A one-dimensional mixture of three Bose gases with contact repulsion

Spinless particles fill an infinite line, with ħ = 1, total density 1 and pair potentials λc δ(x − x′). We bound the ground-state energy per particle, E, at λ = 0.05, 0.1, 0.5 and 5.

Species | Density | Mass | c with A | c with B | c with C
A (boson) | 0.3 | 1 | 3 | 1 | 0
B (boson) | 0.5 | 0.5 | 1 | 2 | 2
C (boson) | 0.2 | 5 | 0 | 2 | 4

Bounds on E and e(γ) are rounded outwards (lower ones down, upper ones up). Gaps come from the printed numbers.

A Lieb–Liniger gas of density n, inverse mass μ and coupling g has the energy density μn³e(γ)/2, with γ = g/(μn). Here e rises from γ at weak coupling to π²/3, and is enclosed from its integral equation, at the unrounded γ. The lowest state of any symmetry is bosonic, so this is a lower bound for any set of species that share μ and g. Split H into such pieces, where the μ's of those that hold a species add to at most its 1/mass, and the g's of those that hold a pair to at most its λc. The pieces' energies add to a lower bound.

λ | Piece | n | μ | g | γ | e(γ) ≥ | Energy
0.05 | AB | 0.8 | 0.6 | 0.05 | 0.104 | 0.09060 | 0.01392
0.05 | BC | 0.7 | 0.16 | 0.05 | 0.446 | 0.3326 | 0.00913
0.05 | A | 0.3 | 0.4 | 0.1 | 0.833 | 0.5547 | 0.00300
0.05 | C | 0.2 | 0.04 | 0.15 | 18.8 | 2.692 | 0.00043
So E ≥ 0.0264. Unused coupling: BC 0.05.
0.1 | AB | 0.8 | 0.62 | 0.1 | 0.202 | 0.1658 | 0.02632
0.1 | BC | 0.7 | 0.2 | 0.1 | 0.714 | 0.4906 | 0.01683
0.1 | A | 0.3 | 0.38 | 0.2 | 1.75 | 0.9616 | 0.00493
So E ≥ 0.0480. Unused coupling: BC 0.1, CC 0.3.
0.5 | AB | 0.8 | 0.76 | 0.5 | 0.822 | 0.5489 | 0.1068
0.5 | BC | 0.7 | 0.2 | 0.3 | 2.14 | 1.098 | 0.0377
0.5 | A | 0.3 | 0.24 | 1 | 13.9 | 2.526 | 0.0082
0.5 | B | 0.5 | 1.04 | 0.2 | 0.385 | 0.2928 | 0.0190
So E ≥ 0.171. Unused coupling: BC 0.7, CC 1.7.
5 | AB | 0.8 | 1 | 5 | 6.25 | 1.951 | 0.4995
5 | BC | 0.7 | 0.2 | 1.8 | 12.9 | 2.478 | 0.0850
5 | B | 0.5 | 0.8 | 3.2 | 8.00 | 2.146 | 0.1073
So E ≥ 0.691. Unused coupling: AA 10, BC 8.2, CC 18.2.

From above, a group of species shares one Lieb–Liniger wavefunction, with μ averaged over its particles and g over its pairs. Groups that overlap are independent, and add the mean field λc n n′ for each two of their species. Separate domains divide the line; n is then the density inside one, and its energy is weighted by its share.

λ | Group | Domain (share) | n | μ | g | γ | e(γ) ≤ | Energy
0.05 | A | 1 (1) | 0.3 | 1 | 0.15 | 0.500 | 0.3660 | 0.00494
0.05 | B | 1 (1) | 0.5 | 2 | 0.1 | 0.100 | 0.08724 | 0.01091
0.05 | C | 1 (1) | 0.2 | 0.2 | 0.2 | 5.00 | 1.769 | 0.00142
Mean field adds 0.01750, so E ≤ 0.0348.
0.1 | A | 1 (1) | 0.3 | 1 | 0.3 | 1.00 | 0.6393 | 0.00863
0.1 | B | 1 (1) | 0.5 | 2 | 0.2 | 0.200 | 0.1647 | 0.02059
0.1 | C | 1 (1) | 0.2 | 0.2 | 0.4 | 10.0 | 2.311 | 0.00185
Mean field adds 0.03500, so E ≤ 0.0661.
0.5 | A | 1 (0.42) | 5/7 | 1 | 1.5 | 2.10 | 1.085 | 0.0830
0.5 | C | 1 (0.42) | 10/21 | 0.2 | 2 | 21.0 | 2.748 | 0.0125
0.5 | B | 2 (0.58) | 25/29 | 2 | 1 | 0.580 | 0.4141 | 0.1539
So E ≤ 0.250.
5 | A | 1 (0.36) | 5/6 | 1 | 15 | 18.0 | 2.672 | 0.2783
5 | C | 1 (0.36) | 5/9 | 0.2 | 20 | 180 | 3.218 | 0.0199
5 | B | 2 (0.64) | 25/32 | 2 | 10 | 6.40 | 1.972 | 0.6018
So E ≤ 0.900.

Method | λ = 0.05 | λ = 0.1 | λ = 0.5 | λ = 5
E ≥, pieces of one species (0.03 s per λ) | 0.0172 | 0.0310 | 0.106 | 0.332
E ≥, pieces of up to two species (0.05 s) | 0.0264 | 0.0480 | 0.171 | 0.691
E ≥, pieces of up to three species (0.05 s) | 0.0264 | 0.0480 | 0.171 | 0.691
E ≤, all independent | 0.0348 | 0.0661 | 0.282 | 2.083
E ≤, one group | 0.0367 | 0.0701 | 0.289 | 1.293
E ≤, all apart | 0.0539 | 0.0991 | 0.357 | 1.253
E ≤, best grouping | 0.0348 | 0.0661 | 0.250 | 0.900
best gap/upper bound | 24% | 27% | 32% | 23%